Order of two Bloch levels at k = (0, 0, 1/2) in a monoclinic lattice with space group P2₁/m

A particle in the infinite continuum has H = −∇² + V, with

V = −0.4 C₁ + 0.3 C₂ + 0.2 C₃
C₁ = cos x
C₂ = cos(x − z)
C₃ = sin x sin y

The coordinates are the phases bᵢ·r of the cell's reciprocal basis, so ∇² = ∂x² + 0.5∂x∂z + 1.25∂y² + 1.5∂z², with energies in units of ħ²b₁²/2m. Reciprocal vectors G = (h, j, l) have integer entries, and |G|² = h² + 0.5hl + 1.25j² + 1.5l².

At Bloch vector k = (0, 0, 1/2), sector A is even under (x, y, z) → (x, −y + π, z), and odd under (−x, −y, −z). Sector B is even under (−x, −y, −z) and (x, −y + π, z). Bound their lowest levels, E_A and E_B, and Δ = E_B − E_A.

Bounds are rounded outwards (lower ones down, upper ones up). Percentages, and bounds on Δ for this V, come from the printed numbers.

Term by term V ≥ −(0.4×1 + 0.3×1 + 0.2×1) = −0.9, and subdividing the cell proves V ≥ v = −0.748.

Sector A has symmetrized waves of kinetic energy 0.375, 1.125, 1.625, …, of which ten are needed.

function | kinetic energy t | mean square
f₁ = sin(z/2) | 0.375 | 1/2
f₂ = sin(x − z/2) | 1.125 | 1/2
f₃ = sin(x + z/2) | 1.625 | 1/2
f₄ = sin y cos(z/2) | 1.625 | 1/4
f₅ = cos(x − z/2) sin y | 2.375 | 1/4
f₆ = cos(x + z/2) sin y | 2.875 | 1/4
f₇ = sin(x − 3z/2) | 3.625 | 1/2
f₈ = sin(2x − z/2) | 3.875 | 1/2
f₉ = cos(2x − z/2) sin y | 5.125 | 1/4
f₁₀ = sin(2x − 3z/2) | 5.875 | 1/2

C₁f₁ = −(1/2) f₂ + (1/2) f₃
C₂f₁ = (1/2) f₂ − (1/2) f₇
C₃f₁ = (1/2) f₅ − (1/2) f₆
Vf₁ = 0.35 f₂ − 0.2 f₃ + 0.1 f₅ − 0.1 f₆ − 0.15 f₇
C₁f₂ = −(1/2) f₁ + (1/2) f₈
C₂f₂ = (1/2) f₁ + (1/2) f₁₀
C₃f₂ = (1/2) f₄ − (1/2) f₉
Vf₂ = 0.35 f₁ + 0.1 f₄ − 0.2 f₈ − 0.1 f₉ + 0.15 f₁₀

So f₁ has energy θ = 0.375, and squared couplings (after normalization) w₂ = 0.35² = 0.1225, w₃ = 0.2² = 0.04, w₅ = 0.1²/2 = 0.005, w₆ = 0.1²/2 = 0.005 and w₇ = 0.15² = 0.0225. Orthogonal to f₁ and f₂, H ≥ t + v ≥ 1.625 − 0.748 = 0.877. So E = 0.171 is a lower bound if the Schur complement of H − E on f₁ and f₂ is nonnegative. Each other function lowers that by at most the product of its couplings over t + v − E, which leaves 1/2 × [[a, b], [b, c]], with
a = 0.204 − 0.04/0.706 − 0.005/1.456 − 0.005/1.956 − 0.0225/2.706 ≥ 0.133
c = 0.954 − 0.005/0.706 − 0.04/2.956 − 0.005/4.206 − 0.0225/4.956 ≥ 0.9276
b = 0.35
As a > 0 and ac ≥ b², E_A ≥ 0.171. From above, f₁ + u f₂ has energy (0.375 + 0.7 u + 1.125 u²)/(1 + u²), and u = −0.39 gives E_A ≤ 0.238.

Sector B starts at t = 0.375, 1.125, 1.625, …, of which eleven are needed.

function | t | mean square
g₁ = cos(z/2) | 0.375 | 1/2
g₂ = cos(x − z/2) | 1.125 | 1/2
g₃ = cos(x + z/2) | 1.625 | 1/2
g₄ = sin y sin(z/2) | 1.625 | 1/4
g₅ = sin(x − z/2) sin y | 2.375 | 1/4
g₆ = sin(x + z/2) sin y | 2.875 | 1/4
g₇ = cos(3z/2) | 3.375 | 1/2
g₈ = cos(x − 3z/2) | 3.625 | 1/2
g₉ = cos(2x − z/2) | 3.875 | 1/2
g₁₀ = cos(2x + z/2) | 4.875 | 1/2
g₁₁ = sin(2x + z/2) sin y | 6.125 | 1/4

C₁g₁ = (1/2) g₂ + (1/2) g₃
C₂g₁ = (1/2) g₂ + (1/2) g₈
C₃g₁ = (1/2) g₅ + (1/2) g₆
Vg₁ = −0.05 g₂ − 0.2 g₃ + 0.1 g₅ + 0.1 g₆ + 0.15 g₈
C₁g₃ = (1/2) g₁ + (1/2) g₁₀
C₂g₃ = (1/2) g₇ + (1/2) g₉
C₃g₃ = −(1/2) g₄ + (1/2) g₁₁
Vg₃ = −0.2 g₁ − 0.1 g₄ + 0.15 g₇ + 0.15 g₉ − 0.2 g₁₀ + 0.1 g₁₁

Here θ = 0.375, and w₂ = 0.05² = 0.0025, w₃ = 0.2² = 0.04, w₅ = 0.1²/2 = 0.005, w₆ = 0.1²/2 = 0.005 and w₈ = 0.15² = 0.0225. Keeping g₁ and g₃, with E = 0.297 below 1.125 − 0.748:
a = 0.078 − 0.0025/0.08 − 0.005/1.33 − 0.005/1.83 − 0.0225/2.58 ≥ 0.0315
c = 1.328 − 0.005/0.58 − 0.0225/2.33 − 0.0225/2.83 − 0.04/3.83 − 0.005/5.08 ≥ 1.2903
b = −0.2
As a > 0 and ac ≥ b², E_B ≥ 0.297. From above, g₁ + u g₃ has energy (0.375 − 0.4 u + 1.625 u²)/(1 + u²), and u = 0.16 gives E_B ≤ 0.344.

So far 0.059 ≤ Δ ≤ 0.173, which already puts A lower. Now let P project on a sector's n functions of least kinetic energy, listed above or not. Ritz's upper bound ignores the rest. Schur's lower bound keeps the couplings to them, but lowers V to −0.748 among them. Aronszajn's lowers W = V + 0.748 ≥ 0 to WP(PWP)⁻¹PW, and also bounds the second level, which Temple's inequality needs.

sector | n | Ritz (upper) | Schur | Aronszajn | Temple | (upper − best lower)/splitting | time
A | 1 | 0.38 | −0.01 | 0.08 | −0.30 | 232% | 5 ms
A | 4 | 0.213 | 0.195 | 0.196 | 0.171 | 13% | 5 ms
A | 9 | 0.2006 | 0.1992 | 0.1993 | 0.1946 | 1.0% | 6 ms
A | 20 | 0.199494 | 0.199471 | 0.199471 | 0.199318 | 0.018% | 6 ms
A | 44 | 0.19947336 | 0.19947310 | 0.19947310 | 0.19946997 | 0.00020% | 10 ms
B | 1 | 0.375 | 0.270 | 0.280 | −2.945 | 73% | 6 ms
B | 4 | 0.341 | 0.324 | 0.325 | 0.295 | 12% | 5 ms
B | 9 | 0.32922 | 0.32881 | 0.32882 | 0.32700 | 0.31% | 5 ms
B | 20 | 0.328895 | 0.328875 | 0.328875 | 0.328714 | 0.015% | 7 ms
B | 44 | 0.32887715 | 0.32887711 | 0.32887711 | 0.32887647 | 3.1×10⁻⁵% | 8 ms

Hence 0.12940375 ≤ Δ ≤ 0.12940405, and A is lower. Among all the levels at this k (uncertified), E_A is band 1 and E_B is band 2.

First-order perturbation theory gives Δ = 0, missing the splitting. Second order gives 0.375 − 0.1225/0.75 − 0.04/1.25 − 0.005/2 − 0.005/2.5 − 0.0225/3.25 ≈ 0.16824 for A, which is provably too low, by about 24% of |Δ|. For B it gives 0.375 − 0.0025/0.75 − 0.04/1.25 − 0.005/2 − 0.005/2.5 − 0.0225/3.25 ≈ 0.32824, which is provably too low, by about 0.49% of |Δ|.

By Hellmann–Feynman, ⟨C⟩ is a level's slope in that term's amplitude. Every term has mean 0 in f₁ and g₁. The means in the converged states are uncertified, and the last column is proved.

term | mean in state A | in state B | Δ without the term
C₁ | 0.46 | 0.21 | [−0.000001, 0.000001]
C₂ | −0.38 | 0.01 | [−0.000001, 0.000001]
C₃ | −0.04 | −0.04 | [0.129, 0.130]